Ising model on the Shastry–Sutherland lattice, with J₁, J₂, J₃ and J₄

The infinite Shastry–Sutherland lattice has sites (1,−2), (−2,−1), (2,1), (−1,2), repeated with periods (6,0) and (0,6), with metric R² = x² + y². Each site has a spin σ = ±1, and H = Σ J σᵢσⱼ, counting each pair once, with couplings labelled by symmetry class.

class | R² | example | pairs per site
1 | 8 | (4,−1) to (2,1) | 1/2
2 | 10 | (2,1) to (−1,2) | 2
3 | 20 | (−2,−1) to (2,1) | 1
4 | 32 | (1,−2) to (5,2) | 1/2

Bound the ground-state energy per site, E₀, for (J₁, J₂, J₃, J₄) = (−8, 1, 1, 2), (10, −7, 5, −5), (6, 3, 1, −3), (−3, 1, 1, 1), (1, 1, 1, −1), (3, −3, 1, −2), (−3, −1, 1, 3) and (4, 1, 1, −2).

With spatial averages C = ⟨σᵢσⱼ⟩, the energy per site is E = (1/2)J₁C₁ + 2J₂C₂ + J₃C₃ + (1/2)J₄C₄. An inequality that holds in every state of a small cluster can be averaged over all the cluster's symmetry images. That makes it a linear constraint on these moments in any configuration, periodic or not. Below, a, b, c, … are the values on a cluster's sites, in order, and brackets give the classes of their pairs. Each step adds a constraint that the last optimum violates, and minimizes E again. The steps were picked from a wider search, with the final certificate known.

For (−8, 1, 1, 2), E = −4C₁ + 2C₂ + C₃ + C₄. Term by term, E ≥ −8 at the moments (C₁, C₂, C₃, C₄) = (1, −1, −1, −1).
On the triangle a (1,−2), b (2,1), c (5,2) [ab, bc in class 2; ac in 4], ⟨(a+b+c)²⟩ = 3 + 4C₂ + 2C₄ ≥ 1, as the sum is odd, so L₁ = 1 + 2C₂ + C₄ ≥ 0. It was −2 at the last optimum; now linear programming gives E ≥ −6 at (1, −1, −1, 1).
On the right triangle a (1,−2), b (2,1), c (−1,2) [ab, bc in 2; ac in 3], (a+b+c)² ≥ 1 gives L₂ = 1 + 2C₂ + C₃ ≥ 0. It was −2, but (1, 0, −1, −1) still reaches −6.
On a (−1,2), b (1,4), c (5,2), d (1,−2) [ab in 1; bc, da in 3; cd in 4], one of a = b, b ≠ c, c ≠ d, d ≠ a must fail. Their failure rates obey (1 − C₁)/2 + 2(1 + C₃)/2 + (1 + C₄)/2 ≥ 1, or L₃ = 2 − C₁ + 2C₃ + C₄ ≥ 0. It was −2; now E ≥ −16/3 at (1, −1/3, −1/3, −1/3).
On a (1,−2), b (−2,−1), c (2,1), d (−1,2), e (5,2), f (1,4), g (−2,5), add these lines, whose means follow the arrows:
  −2df → −2C₁
  2(ab + ac + bd + cd) + ce + dg → 10C₂
  3ad + 2bc + ef → 6C₃
  2ae + cg → 3C₄
  bg − af → 0, in a further class 6, with R² = 36
  be − eg → 0, in a further class 7, with R² = 58
Over 2⁷ states the least sum is −7, so L₄ = 7 − 2C₁ + 10C₂ + 6C₃ + 3C₄ ≥ 0. It was −4/3; now E ≥ −26/5 at (1, −1/5, −1/5, −3/5).
The certificate is E + 26/5 = (1/2)L₁ + (1/5)L₃ + (1/10)L₄ + (18/5)(1 − C₁), in which no term is negative. From above, a search of periodic cells suggests σ = −1 only where 4x + 3y ≡ 1, 2, 8, 11, 13, 16, 22, 23, 25, 29 mod 30 (20-site cell). Per cell 0 of 10, 24 of 40, 12 of 20 and 8 of 10 pairs are antiparallel, which matches the optimum, so E₀ = −26/5.
Relative to the ordering energy (a uniformly random configuration’s energy minus this one’s), 26/5, the gap went 54%, 15%, 15%, 2.6%, 0, and dropping one constraint reopens it to 7.7% (L₁), 2.6% (L₃) or 2.6% (L₄). The simpler choice of σ = −1 only where x − y ≡ 1, 5, 7, 11, 15, 21 mod 24 (16-site cell) has moments (1, −1/2, 0, 0), so the certificate's nonzero term is L₃ = 1, and it lies (1/5)·1 = 1/5 above the lower bound.

For (10, −7, 5, −5), E = 5C₁ − 14C₂ + 5C₃ − (5/2)C₄. With L₁ to L₄, E ≥ −53/2 at (−1, 1, −1, 1).
On the sites of L₂, (a−b+c)² ≥ 1 gives L₅ = 1 − 2C₂ + C₃ ≥ 0. It was −2; now E ≥ −33/2 at (−1, 1, 1, 1).
On (2,1), (−1,2), (1,4) [bc in 1; ab, ac in 2], (b+c−a)² ≥ 1 gives L₆ = 1 + C₁ − 2C₂ ≥ 0. It was −2; now E ≥ −25/2 at (−1, 0, −1, 1).
On a (1,−2), b (5,2), c (1,4), d (−1,2) [cd in 1; bc, da in 3; ab in 4], one of a = b, b ≠ c, c ≠ d, d ≠ a must fail. Their failure rates obey (1 − C₄)/2 + 2(1 + C₃)/2 + (1 + C₁)/2 ≥ 1, or L₇ = 2 + C₁ + 2C₃ − C₄ ≥ 0. It was −2; now E ≥ −21/2 at (−1/3, 1/3, −1/3, 1).
On a (1,−2), b (−2,−1), c (4,−1), d (2,1), e (−1,2), f (5,2), g (1,4), add:
  3eg → 3C₁
  −2(ab + ad + be + de + dg) → −10C₂
  2(ae + bd + fg) → 6C₃
  −2af → −2C₄
  ce + cg − 2bg → 0, in a further class 5, with R² = 34
Over 2⁷ states the least sum is −7, so L₈ = 7 + 3C₁ − 10C₂ + 6C₃ − 2C₄ ≥ 0. It was −4/3; now E ≥ −19/2 at (0, 1/2, 0, 1).
The certificate is E + 19/2 = (1/2)L₅ + (11/4)L₆ + (3/4)L₈ + (1 − C₄). Take σ = −1 only where 3x + y ≡ 1, 3 mod 8 (16-site cell). Per cell 4 of 8, 8 of 32, 8 of 16 and 0 of 8 pairs are antiparallel, which matches the optimum, so E₀ = −19/2.
Relative to the ordering energy, 19/2, the gap went 179%, 74%, 32%, 11%, 0, and dropping one constraint reopens it to 3.5% (L₅), 47% (L₆) or 11% (L₈). For general couplings the multipliers are (−3J₁ − 6J₂ − 2J₃)/4 on L₅, (J₁ − 6J₂ − 6J₃)/8 on L₆, (J₁ + 2J₂ + 2J₃)/8 on L₈ and (−J₁ − 2J₂ − 2J₃ − 2J₄)/4 on (1 − C₄). Varying J₄ alone, the proof holds for J₄ ≤ −3. Above −3 the structure is beaten by σ = −1 only where y ≡ 2 mod 3 (4-site cell), with moments (−1, 0, −1, −1).

For (6, 3, 1, −3), E = 3C₁ + 6C₂ + C₃ − (3/2)C₄. With L₁ to L₈, E ≥ −19/2 at (−1, −1, 1, 1).
On the sites of L₆, (a+b+c)² ≥ 1 gives L₉ = 1 + C₁ + 2C₂ ≥ 0. It was −2; now E ≥ −29/6 at (−1/3, −1/3, −1/3, 1).
On the sites of L₈, add:
  3eg → 3C₁
  2(ab + ad + be + de + dg) → 10C₂
  2(ae + bd + fg) → 6C₃
  −2af → −2C₄
  2bg − (ce + cg) → 0, in class 5
Over 2⁷ states the least sum is −7, so L₁₀ = 7 + 3C₁ + 10C₂ + 6C₃ − 2C₄ ≥ 0. It was −4/3; now E ≥ −47/10 at (−3/5, −1/5, −1/5, 1).
The certificate is E + 47/10 = (1/5)L₇ + (5/2)L₉ + (1/10)L₁₀ + (11/10)(1 − C₄). Take σ = −1 only where 4x + 3y ≡ 1, 2, 4, 5, 7, 8, 10, 11, 19, 23 mod 30 (20-site cell). Per cell 8 of 10, 24 of 40, 12 of 20 and 0 of 10 pairs are antiparallel, which matches the optimum, so E₀ = −47/10.
Relative to the ordering energy, 47/10, the gap went 102%, 2.8%, 0, and dropping one constraint reopens it to 2.8% (L₇), 77% (L₉) or 2.8% (L₁₀). As C₂ = −1/5 − (3/10)L₇ + (1/10)L₁₀ + (1/10)(1 − C₄), any configuration within ε of E₀ has −1/5 − (3/2)ε ≤ C₂ ≤ −1/5 + ε.

For (−3, 1, 1, 1), E = −(3/2)C₁ + 2C₂ + C₃ + (1/2)C₄. With L₁ to L₁₀, E ≥ −5/2 at (1, −1/2, 0, 0).
The certificate is E + 5/2 = (1/8)L₁ + (1/4)L₂ + (1/8)L₄ + (5/4)(1 − C₁). Take σ = −1 only where x − y ≡ 1, 5, 7, 11, 15, 21 mod 24 (16-site cell). Per cell 0 of 8, 24 of 32, 8 of 16 and 4 of 8 pairs are antiparallel, which matches the optimum, so E₀ = −5/2.
Relative to the ordering energy, 5/2, dropping one constraint reopens the gap to 6.7% (L₁), 6.7% (L₂) or 6.7% (L₄). For general couplings the multipliers are (6J₂ − 6J₃ + J₄)/8 on L₁, (6J₂ − 2J₃ − 3J₄)/4 on L₂, (2J₃ + J₄ − 2J₂)/8 on L₄ and (2J₂ − 2J₁ − 2J₃ − J₄)/4 on (1 − C₁). Varying J₄ alone, the proof holds for 0 ≤ J₄ ≤ 4/3. Below 0 the structure is beaten by σ = −1 only where x ≡ 0 mod 2 (4-site cell), with moments (1, −1, 1, 1). Above 4/3 it is beaten by σ = −1 only where 4x + 3y ≡ 1, 2, 8, 11, 13, 16, 22, 23, 25, 29 mod 30 (20-site cell), with moments (1, −1/5, −1/5, −3/5).

For (1, 1, 1, −1), E = (1/2)C₁ + 2C₂ + C₃ − (1/2)C₄. With L₁ to L₁₀, E ≥ −3/2 at (0, −1/2, 0, 1).
The certificate is E + 3/2 = (1/4)L₂ + (1/8)L₉ + (1/8)L₁₀ + (1/4)(1 − C₄). Take σ = −1 only where x − y ≡ 1, 3 mod 8 (16-site cell). Per cell 4 of 8, 24 of 32, 8 of 16 and 0 of 8 pairs are antiparallel, which matches the optimum, so E₀ = −3/2.
Relative to the ordering energy, 3/2, dropping one constraint reopens the gap to 11% (L₂), 11% (L₉) or 11% (L₁₀). As C₂ = −1/2 + (3/4)L₂ + (3/8)L₉ − (1/8)L₁₀ + (1/4)(1 − C₄), any configuration within ε of E₀ has −1/2 − ε ≤ C₂ ≤ −1/2 + 3ε.

For (3, −3, 1, −2), E = (3/2)C₁ − 6C₂ + C₃ − C₄. With L₁ to L₁₀, E ≥ −9/2 at (1, 1, 1, 1).
The certificate is E + 9/2 = L₅ + (3/2)L₆ + (1 − C₂) + (1 − C₄). Take σ = +1 everywhere. Per cell 0 of 2, 0 of 8, 0 of 4 and 0 of 2 pairs are antiparallel, which matches the optimum, so E₀ = −9/2.
Relative to the ordering energy, 9/2, dropping one constraint reopens the gap to 15% (L₅) or 44% (L₆). For general couplings the multipliers are J₃ on L₅, J₁/2 on L₆, −J₁ − 2J₂ − 2J₃ on (1 − C₂) and −J₄/2 on (1 − C₄). Varying J₄ alone, the proof holds for J₄ ≤ 0.

For (−3, −1, 1, 3), E = −(3/2)C₁ − 2C₂ + C₃ + (3/2)C₄. With L₁ to L₁₀, E ≥ −4 at (1, 1, 1, −1).
On the sites of L₁, (a−b+c)² ≥ 1 gives L₁₁ = 1 − 2C₂ + C₄ ≥ 0. It was −2; now E ≥ −3 at (1, 1/3, −1/3, −1/3).
The certificate is E + 3 = (1/2)L₃ + L₁₁ + (1 − C₁). Take σ = −1 only where y ≡ 1, 8, 10, 11 mod 12 (8-site cell). Per cell 0 of 4, 8 of 16, 4 of 8 and 4 of 4 pairs are antiparallel, and the moments are (1, 0, 0, −1), so E₀ = −3.
Relative to the ordering energy, 3, the gap went 33%, 0, and dropping one constraint reopens it to 19% (L₃) or 33% (L₁₁). The simpler choice of σ = −1 only where y ≡ 2 mod 3 (4-site cell) has moments (−1, 0, −1, −1), so the certificate's nonzero term is 1 − C₁ = 2, and it lies 2 above the lower bound.

For (4, 1, 1, −2), E = 2C₁ + 2C₂ + C₃ − C₄. With L₁ to L₁₁, E ≥ −3 at (−1, 0, 0, 1).
The certificate is E + 3 = (1/2)L₇ + L₉ + (1/2)(1 + C₁) + (1/2)(1 − C₄). Take σ = −1 only where y ≡ 0, 3 mod 4 (8-site cell). Per cell 4 of 4, 8 of 16, 4 of 8 and 0 of 4 pairs are antiparallel, which matches the optimum, so E₀ = −3.
Relative to the ordering energy, 3, dropping one constraint reopens the gap to 11% (L₇) or 20% (L₉). As C₃ = (1/2)L₇ − (1/2)(1 + C₁) − (1/2)(1 − C₄), any configuration within ε of E₀ has −ε ≤ C₃ ≤ ε.

The searches whose results were kept took 0.5 s.